Ising model on the checkerboard lattice, with J₁, J₂, J₂′ and J₅′

The infinite checkerboard lattice consists of the integer points (x, y) with x + y odd, with metric R² = x² + y². Only symmetries that also keep the grid of points with x and y both even count. Each site has a spin σ = ±1, and H = Σ J σᵢσⱼ, counting each pair once, with couplings labelled by symmetry class.

class | R² | example | pairs per site
1 | 2 | (1,0) to (0,1) | 2
2 | 4 | (−1,0) to (1,0) | 1
2′ | 4 | (0,1) to (2,1) | 1
5′ | 16 | (0,1) to (4,1) | 1

Bound the ground-state energy per site, E₀, for (J₁, J₂, J₂′, J₅′) = (−4, 1, 2, 1), (4, 2, 1, 1), (−5, 2, −1, 1), (12, 13, 10, 11), (4, 3, 3, −2) and (1, −1, −1, 1).

With spatial averages C = ⟨σᵢσⱼ⟩, the energy per site is E = 2J₁C₁ + J₂C₂ + J₂′C₂′ + J₅′C₅′. An inequality that holds in every state of a small cluster can be averaged over all the cluster's symmetry images. That makes it a linear constraint on these moments in any configuration, periodic or not. Below, a, b, c, … are the values on a cluster's sites, in order, and brackets give the classes of their pairs. Each step adds a constraint that the last optimum violates, and minimizes E again. The steps were picked from a wider search, with the final certificate known.

For (−4, 1, 2, 1), E = −8C₁ + C₂ + 2C₂′ + C₅′. Term by term, E ≥ −12 at the moments (C₁, C₂, C₂′, C₅′) = (1, −1, −1, −1).
On the right triangle a (1,0), b (0,1), c (2,1) [ab, ac in class 1; bc in 2′], ⟨(b+c−a)²⟩ = 3 − 4C₁ + 2C₂′ ≥ 1, as the sum is odd, so L₁ = 1 − 2C₁ + C₂′ ≥ 0. It was −2 at the last optimum; now linear programming gives E ≥ −8 at (1, −1, 1, −1).
On the right triangle a (−1,0), b (1,0), c (0,1) [ac, bc in 1; ab in 2], (a+b−c)² ≥ 1 gives L₂ = 1 − 2C₁ + C₂ ≥ 0. It was −2; now E ≥ −6 at (1, 1, 1, −1).
On (−2,1), (0,1), (2,1) [ab, bc in 2′; ac in 5′], (a−b+c)² ≥ 1 gives L₃ = 1 − 2C₂′ + C₅′ ≥ 0. It was −2; now E ≥ −5 at (1/2, 0, 0, −1).
The certificate is E + 5 = 3L₁ + L₂ + (1/2)L₃ + (1/2)(1 + C₅′), in which no term is negative. From above, a search of periodic cells suggests σ = −1 only where x − y ≡ 1, 3 mod 8 (8-site cell). Per cell 4 of 16, 4 of 8, 4 of 8 and 8 of 8 pairs are antiparallel, which matches the optimum, so E₀ = −5.
Relative to the ordering energy (a uniformly random configuration’s energy minus this one’s), 5, the gap went 140%, 60%, 20%, 0, and dropping one constraint reopens it to 100% (L₁), 20% (L₂) or 20% (L₃). As C₂ = −L₁ + L₂ − (1/2)L₃ + (1/2)(1 + C₅′), any configuration within ε of E₀ has −ε ≤ C₂ ≤ ε.

For (4, 2, 1, 1), E = 8C₁ + 2C₂ + C₂′ + C₅′. With L₁ to L₃, E ≥ −12 at (−1, −1, −1, −1).
On the sites of L₂, (a+b+c)² ≥ 1 gives L₄ = 1 + 2C₁ + C₂ ≥ 0. It was −2; now E ≥ −8 at (−1, 1, −1, −1).
On the sites of L₁, (a+b+c)² ≥ 1 gives L₅ = 1 + 2C₁ + C₂′ ≥ 0. It was −2; now E ≥ −5 at (−1/2, 0, 0, −1).
The certificate is E + 5 = (1/2)L₃ + 2L₄ + 2L₅ + (1/2)(1 + C₅′). Take σ = −1 only where 3x + y ≡ 1, 3 mod 8 (8-site cell). Per cell 12 of 16, 4 of 8, 4 of 8 and 8 of 8 pairs are antiparallel, which matches the optimum, so E₀ = −5.
Relative to the ordering energy, 5, the gap went 140%, 60%, 0, and dropping one constraint reopens it to 20% (L₃), 60% (L₄) or 60% (L₅). For general couplings the multipliers are (J₁ − J₂ − J₂′)/2 on L₃, J₂ on L₄, J₁ − J₂ on L₅ and (J₂ + J₂′ + 2J₅′ − J₁)/2 on (1 + C₅′). Varying J₂′ alone, the proof holds for 0 ≤ J₂′ ≤ 2. Below 0 the structure is beaten by σ = −1 only where x ≡ 0 mod 2 (2-site cell), with moments (−1, 1, 1, 1).

For (−5, 2, −1, 1), E = −10C₁ + 2C₂ − C₂′ + C₅′. With L₁ to L₅, E ≥ −8 at (1, 1, 1, 1).
The certificate is E + 8 = L₁ + 2L₂ + L₃ + 4(1 − C₁). Take σ = +1 everywhere. Per cell 0 of 4, 0 of 2, 0 of 2 and 0 of 2 pairs are antiparallel, which matches the optimum, so E₀ = −8.
Relative to the ordering energy, 8, dropping one constraint reopens the gap to 13% (L₁), 50% (L₂) or 25% (L₃). For general couplings the multipliers are J₂′ + 2J₅′ on L₁, J₂ on L₂, J₅′ on L₃ and −2J₁ − 2J₂ − 2J₂′ − 4J₅′ on (1 − C₁). Varying J₂′ alone, the proof holds for −2 ≤ J₂′ ≤ 1. Above 1 the structure is beaten by σ = −1 only where x − y ≡ 1, 3 mod 8 (8-site cell), with moments (1/2, 0, 0, −1).

For (12, 13, 10, 11), E = 24C₁ + 13C₂ + 10C₂′ + 11C₅′. With L₁ to L₅, E ≥ −34 at (0, −1, −1, −1).
On the sites of L₃, (a+b+c)² ≥ 1 gives L₆ = 1 + 2C₂′ + C₅′ ≥ 0. It was −2; now E ≥ −24 at (0, −1, 0, −1).
The certificate is E + 24 = 12L₄ + 5L₆ + (1 + C₂) + 6(1 + C₅′). Take σ = −1 only at (−1,−2), (3,−2), (−2,−1), (4,−1), (1,0), (5,0), (0,1), (2,1), (1,2), (5,2), (−2,3), (4,3), (−1,4), (3,4), (0,5), (2,5), with periods (8,0), (0,8) (32-site 4×4 cell). Per cell 32 of 64, 32 of 32, 16 of 32 and 32 of 32 pairs are antiparallel, which matches the optimum, so E₀ = −24.
Relative to the ordering energy, 24, the gap went 42%, 0, and dropping one constraint reopens it to 50% (L₄) or 42% (L₆). The simpler choice of σ = −1 only where 3x + y ≡ 1, 3 mod 8 (8-site cell) has moments (−1/2, 0, 0, −1), so the certificate's nonzero term is 1 + C₂ = 1, and it lies 1 above the lower bound.

For (4, 3, 3, −2), E = 8C₁ + 3C₂ + 3C₂′ − 2C₅′. With L₁ to L₆, E ≥ −8 at (0, −1, −1, 1).
The certificate is E + 8 = 3L₄ + L₅ + 2(1 + C₂′) + 2(1 − C₅′). Take σ = −1 only where x + y ≡ 1 mod 4 (4-site √2×√2 cell). Per cell 4 of 8, 4 of 4, 4 of 4 and 0 of 4 pairs are antiparallel, which matches the optimum, so E₀ = −8.
Relative to the ordering energy, 8, dropping one constraint reopens the gap to 25% (L₄) or 25% (L₅). As C₂ = −1 + L₄ − L₅ + (1 + C₂′), and C₂ ≥ −1 always, any configuration within ε of E₀ has −1 ≤ C₂ ≤ −1 + (1/2)ε.

For (1, −1, −1, 1), E = 2C₁ − C₂ − C₂′ + C₅′. With L₁ to L₆, E ≥ −3 at (−1, 1, 1, 1).
The certificate is E + 3 = L₃ + L₅ + (1 − C₂). Take σ = −1 only where x ≡ 0 mod 2 (2-site cell). Per cell 4 of 4, 0 of 2, 0 of 2 and 0 of 2 pairs are antiparallel, which matches the optimum, so E₀ = −3.
Relative to the ordering energy, 3, dropping one constraint reopens the gap to 67% (L₃) or 33% (L₅). For general couplings the multipliers are J₅′ on L₃, J₂′ + 2J₅′ on L₅, 2J₁ − 2J₂′ − 4J₅′ on (1 + C₁) and −J₂ on (1 − C₂). Varying J₅′ alone, the proof holds for 1/2 ≤ J₅′ ≤ 1.

The searches whose results were kept took 0.4 s.